The mean repulsion in the lowest Pᵉ level of four bosons on a centre of charge 6, from bounds on energies

Four identical spinless bosons of unit mass and charge −1 move around a fixed charge Z = 6. In the continuum and in atomic units, H = Σᵢ(pᵢ²/2 − 6/rᵢ) + Σᵢ<ⱼ 1/rᵢⱼ. The sector Pᵉ has L = 1 and even parity, with multiplets at E₁ ≤ E₂ ≤ …. Enclose the mean of A = Σᵢ<ⱼ 1/rᵢⱼ in the exact state at E₁.

Bounds are rounded outwards (lower ones down, upper ones up), with the last percentage rounded down. Widths and that percentage come from the printed numbers.

Let E(s) be the lowest Pᵉ level of H + sA. Using the exact state as a trial function for it gives E(s) ≤ E₁ + s⟨A⟩. So an upper bound on E₁ and a lower bound on E(s) confine ⟨A⟩, from below if s > 0 and from above if s < 0. With 320 Gaussians exp(−Σ aᵢⱼ rᵢ·rⱼ) times one component of u × v, with u and v linear in the rᵢ, projected on Pᵉ, E₁ ≤ −34.94733. That state has ⟨A⟩ = 6.4194, which isn't a bound. A separate calculation gives E₁ ≥ −34.949 and E₂ ≥ −34.700.

The free step is s = −1, where the sector begins with 1s²2p3p at −42.5. It gives ⟨A⟩ ≤ 7.553. For comparison, unscreened orbitals (1s²2p3p) have, in Slater integrals, F⁰(1s,1s) + 2F⁰(1s,2p) + 2G¹(1s,2p)/3 + 2F⁰(1s,3p) + 2G¹(1s,3p)/3 + F⁰(2p,3p) − F²(2p,3p)/5 − G⁰(2p,3p) + G²(2p,3p)/5 ≈ (5/8 + 118/243 + 224/6561 + 1783/8192 + 297/32768 + 0.09394 − 2022/390625 − 0.009909 + 0.002265)Z ≈ 1.4526Z = 8.716.

Smaller steps need Temple's inequality, and so a lower bound ρ on the second level of H + sA. For s > 0, A ≥ 0 lets ρ stay at −34.700. For s < 0, H + sA = (1 − |s|)H + |s|(H − A), so ρ = −34.700(1 − |s|) − 42.5|s| will do. We reoptimize the Gaussians for each s, and use the form of the inequality that weights the residual by inverse kinetic energy, in ball arithmetic. The sixth column is the width of E(s)'s enclosure divided by the size of s.
s | ρ | E(s) ≤ | E(s) ≥ | ⟨A⟩ | width per step | seconds
−0.01 | −34.778 | −35.01163 | −35.01392 | ≤ 6.659 | 0.23 | 240
−0.003 | −34.724 | −34.96659 | −34.96881 | ≤ 7.160 | 0.74 | 240
−0.001 | −34.708 | −34.95375 | −34.95593 | ≤ 8.60 | 2.2 | 230
0.001 | −34.700 | −34.94091 | −34.94314 | ≥ 4.19 | 2.2 | 230
0.003 | −34.700 | −34.92808 | −34.93044 | ≥ 5.630 | 0.79 | 260
0.01 | −34.700 | −34.88324 | −34.88624 | ≥ 6.109 | 0.30 | 240

The best steps are 0.01 and −0.01, so 6.109 ≤ ⟨A⟩ ≤ 6.659, a width of 8.6% of 6.4194. At s = 0 the same inequality gives E₁ ≥ −34.94957, a width of only 0.0022.

With −34.949 ≤ E₁ ≤ −34.94733, the virial theorem 2E₁ = ⟨A⟩ − 6⟨Σ1/rᵢ⟩ puts ⟨Σ1/rᵢ⟩ in [12.667, 12.760], against 14.17 without repulsion. By Jensen's inequality the mean distance between two bosons is at least 6/6.659 ≥ 0.901, and the trial state's is 2.39. The unscreened 8.716 is at least 30% too high.